The one-dimensional exponential model of Li–H

Four electrons on a continuous line repel by w(r) = exp(−r/2), in atomic units. Fixed nuclei of charges 3 and 1 at x = −0.5 and 0.5 attract each with v(x) = −3 exp(−|x + 0.5|/2) − exp(−|x − 0.5|/2). E is the lowest triplet. Nuclear repulsion is not included.

Bounds, including those on v and orbital energies, are rounded outwards (lower ones down, upper ones up). Gaps come from the printed numbers.

Cutting the line at ±20 with Neumann conditions can only lower E, and v ≥ −0.001 outside. With one, two, three or four electrons out there, their repulsion dropped and the rest bounded as below, the energy is at least −5.431 − 0.001 = −5.432, −4.733 − 2 × 0.001 = −4.735, −2.715 − 3 × 0.001 = −2.718 or −4 × 0.001 = −0.004. So a lower bound for |x| < 20 holds on the whole line, up to −5.432.

At the nuclei, v(−0.5) = −3 − exp(−0.5) = −3.607 and v(0.5) = −3 exp(−0.5) − 1 = −2.820. Inside the cuts, orbitals 1 to 7 have energies of at least −2.715, −1.649, −0.998, −0.567, −0.281, −0.107, −0.019. Dropping w gives E ≥ −2 × 2.715 − 1.649 − 0.998 = −8.077.

A preliminary trial state gives E ≤ −5.51. Bazley's inequality w ≥ P[P(w + c)⁻¹P]⁻¹P − c holds for any projection P and shift c > 0. If P keeps the orbital products with energy under the cutoff −5.51 + 6c, all others stay at or above −5.51, and a finite matrix gives the bound. Projected singly, the pairs in the orbitals (1,1,2,3), even or odd under exchange, would trade means for harmonic means:
pair | number | ⟨w⟩ | 1/⟨1/(w + 0.02)⟩ − 0.02
(1,1) even | 1 | 0.711 | 0.654
(1,2) odd | 1.5 | 0.558 − 0.095 ≈ 0.463 | 0.407
(1,2) even | 0.5 | 0.558 + 0.095 ≈ 0.653 | 0.571
(1,3) odd | 1.5 | 0.415 − 0.027 ≈ 0.388 | 0.320
(1,3) even | 0.5 | 0.415 + 0.027 ≈ 0.442 | 0.324
(2,3) odd | 1 | 0.425 − 0.121 ≈ 0.304 | 0.207
First order is about −8.077 + 0.711 + 1.5 × 0.463 + 0.5 × 0.653 + 1.5 × 0.388 + 0.5 × 0.442 + 0.304 ≈ −5.238. The cutoff −5.39 keeps 103 triplets and gives −5.576. The best trial state's main configurations in the first eight orbitals have these uncertified weights.
orbitals | energy | in that matrix's lowest state | in the best trial state
(1,1,2,3) | −2 × 2.715 − 1.649 − 0.998 = −8.077 | 0.5504 | 0.5589
(1,1,2,5) | −2 × 2.715 − 1.649 − 0.281 = −7.360 | 0.2999 | 0.2906
(1,1,3,4) | −2 × 2.715 − 0.998 − 0.567 = −6.995 | 0.1032 | 0.1079
(1,1,4,5) | −2 × 2.715 − 0.567 − 0.281 = −6.278 | 0.0175 | 0.0206
(1,1,2,7) | −2 × 2.715 − 1.649 − 0.019 = −7.098 | 0.0179 | 0.0093
(1,2,3,5) | −2.715 − 1.649 − 0.998 − 0.281 = −5.643 | 0.0054 | 0.0063
(1,2,3,3) | −2.715 − 1.649 − 2 × 0.998 = −6.360 | 0.0008 | 0.0014
all others | – | 0.0049 | 0.0050

Rayleigh–Ritz with walls at ±20 gives upper bounds, and gaps are relative to w's effect, 2.55.
c | cutoff | Neumann states | lower | upper | gap | time
0.02 | −5.39 | 103 | −5.576 | −5.521 | 2.2% | 0.12 s
0.15 | −4.61 | 298 | −5.546 | −5.524 | 0.86% | 0.23 s
0.3 | −3.71 | 840 | −5.536 | −5.525 | 0.43% | 0.61 s
So −5.536 ≤ E ≤ −5.525. The trial state has ⟨Σw⟩ ≈ 2.15 and largest natural occupations 1.995, 0.994, 0.993, 0.009, with 2.35 and 1.65 electrons nearest to x = −0.5 and 0.5.

Moving the two nuclei gives:
distance | nuclear repulsion | that plus E
0.5 | 3w(0.5) = 2.3364 | [−3.367, −3.349]
1 | 3w(1) = 1.8196 | [−3.717, −3.705]
1.5 | 3w(1.5) = 1.4171 | [−3.934, −3.917]
2.5 | 3w(2.5) = 0.8595 | [−4.141, −4.126]
The total falls at each step outwards.